The saturation field of the Hubbard model with exchange on the chain

Spin-½ electrons move on an infinite one-dimensional lattice. The bonds are j–(j+1). Each site has two bonds.

  H = Σ_bonds [−t T_ij + J S_i·S_j] + Σ_sites (U/2) q_i²,

with T_ij = Σ_σ (c†_iσ c_jσ + h.c.), q_i = n_i − 1 and S_i the spin at i. Here t = 1, J = 0.4 and U = 8. There is n = 1 electron per site. A field adds −ω times the total Sᶻ. What is the least ω = ω_c at which the state with all spins up is a ground state?

Bounds are rounded outwards (lower ones down, upper ones up), and Lanczos's values of Δ up. Percentages come from the printed bounds.

A lower bound on ω_c. The polarized state cannot hop, and is an eigenstate of H with energy 0.1 per site. If one flipped spin changes H by Δ, a dilute gas of them wins for ω < −Δ. Apply S⁻_i, summed over the cells R with phase exp(ikR) at k = π. Lanczos's recursion from this state has the diagonal elements −0.8, 7.7, 7.6, 7.6, 7.6 and squared couplings 8, 4, 4, 4. Two vectors give Δ = 3.45 − √(18.0625 + 8) ≤ −1.6551, and further ones −1.6926, −1.6945 and −1.6946.
A larger basis has every configuration, up to translation, that H reaches in a few steps from a flip within one site. With 25 of them, the lowest Δ is about 0.000 at k = 0, −0.122 at π/6, −0.449 at π/3, −0.880 at π/2, −1.294 at 2π/3, −1.589 at 5π/6 and −1.695 at π. At k = π the proved bounds are:
steps | configurations | ω_c is at least
1 | 3 | 1.6551
2 | 5 | 1.6926
3 | 7 | 1.6945
4 | 9 | 1.6946
Going on to 25 configurations adds nothing at this precision.
The flip can also fall apart. A hole at k = π changes H by at most 1.8000, and a distant down electron at k = 0 by at most 1.8000, which together prove nothing.

An upper bound. Spread the terms of one cell of H − ωSᶻ over equivalent places in a cluster operator h. The whole is then a positive sum of symmetric copies of h, so if all spins up is lowest in each, it is an exact ground state. The table has the least ω for which this was proved, with each type of term's total shared equally and with the shares optimized.
row | sites | bonds | equal weights | optimized | excess over 1.6946 | seconds
(a) | 0 1 | 1 | 2.373 | 2.373 | 40% | <0.1
(b) | 0 1 2 | 2 | 2.312 | 1.859 | 9.7% | <0.1
(c) | 0 1 2 3 | 3 | 2.212 | 1.733 | 2.3% | <0.1
(d) | 0 1 2 3 4 | 4 | 2.131 | 1.705 | 0.61% | 0.3
(e) | 0 1 2 3 4 5 | 5 | 2.069 | 1.698 | 0.20% | 1
(f) | 0 1 2 3 4 5 6 | 6 | 2.022 | 1.696 | 0.083% | 2

Row (a), with sites numbered from 1 as listed, has bonds 12. At ω = 2.38, take
  h = −T_12 + 0.4 S_1·S_2 + 4(q_1² + q_2²)/2 − 2.38(Sᶻ_1 + Sᶻ_2)/2.
All spins up has −1.09. With Sᶻ lower by ½, 1, 3/2, … the lowest levels exceed that by about 1.50, 0.004, 2.69, 2.38. So ω_c ≤ 2.38. The table's 2.373 has a separate certificate, not shown, with less rounded coefficients.

Row (b) has bonds 12 23. At ω = 1.86, take
  h = −(T_12 + T_23)/2 + 0.4(S_1·S_2 + S_2·S_3)/2 + 0.635(q_1² + q_3²)/2 + 3.365 q_2² − 0.93(Sᶻ_1 + Sᶻ_3)/2 − 0.93 Sᶻ_2.
All spins up has −0.83. The levels exceed that by about 0.35, 0.0005, 0.45, 0.36, 1.72, 1.86. So ω_c ≤ 1.86. The table's 1.859 has a separate certificate.

Row (c) has bonds 12 23 34. At ω = 1.74, take
  h = −0.501(T_12 + T_34)/2 − 0.499 T_23 + 0.225(S_1·S_2 + S_3·S_4)/2 + 0.175 S_2·S_3 + 0.042(q_1² + q_4²)/2 + 3.958(q_2² + q_3²)/2 − 0.462(Sᶻ_1 + Sᶻ_4)/2 − 1.278(Sᶻ_2 + Sᶻ_3)/2.
All spins up has −0.77. The levels exceed that by about 0.07, 0.002, 0.10, 0.12, 0.45, 0.57, 1.57, 1.74. So ω_c ≤ 1.74. The table's 1.733 has a separate certificate.

Row (d) has bonds 12 23 34 45. At ω = 1.71, take
  h = −0.295(T_12 + T_45)/2 − 0.705(T_23 + T_34)/2 + 0.715(S_1·S_2 + S_4·S_5)/2 − 0.315(S_2·S_3 + S_3·S_4)/2 − 0.18(q_1² + q_5²)/2 + 2.224(q_2² + q_4²)/2 + 1.956 q_3² − 0.852(Sᶻ_1 + Sᶻ_5)/2 − 0.854(Sᶻ_2 + Sᶻ_4)/2 − 0.004 Sᶻ_3.
All spins up has −0.755. The levels exceed that by about 0.01, 0.001, 0.01, 0.002, 0.03, 0.02, 0.45, 0.86, 1.30, 1.71. So ω_c ≤ 1.71. The table's 1.705 has a separate certificate.

Row (f) is best, and equal weights reach only 2.022. Result: 1.6946 ≤ ω_c ≤ 1.696. So no larger complex can lie more than 0.0014 per flip below the best of the trial states. The upper bound comes from row (f), by a separate certificate that is not shown.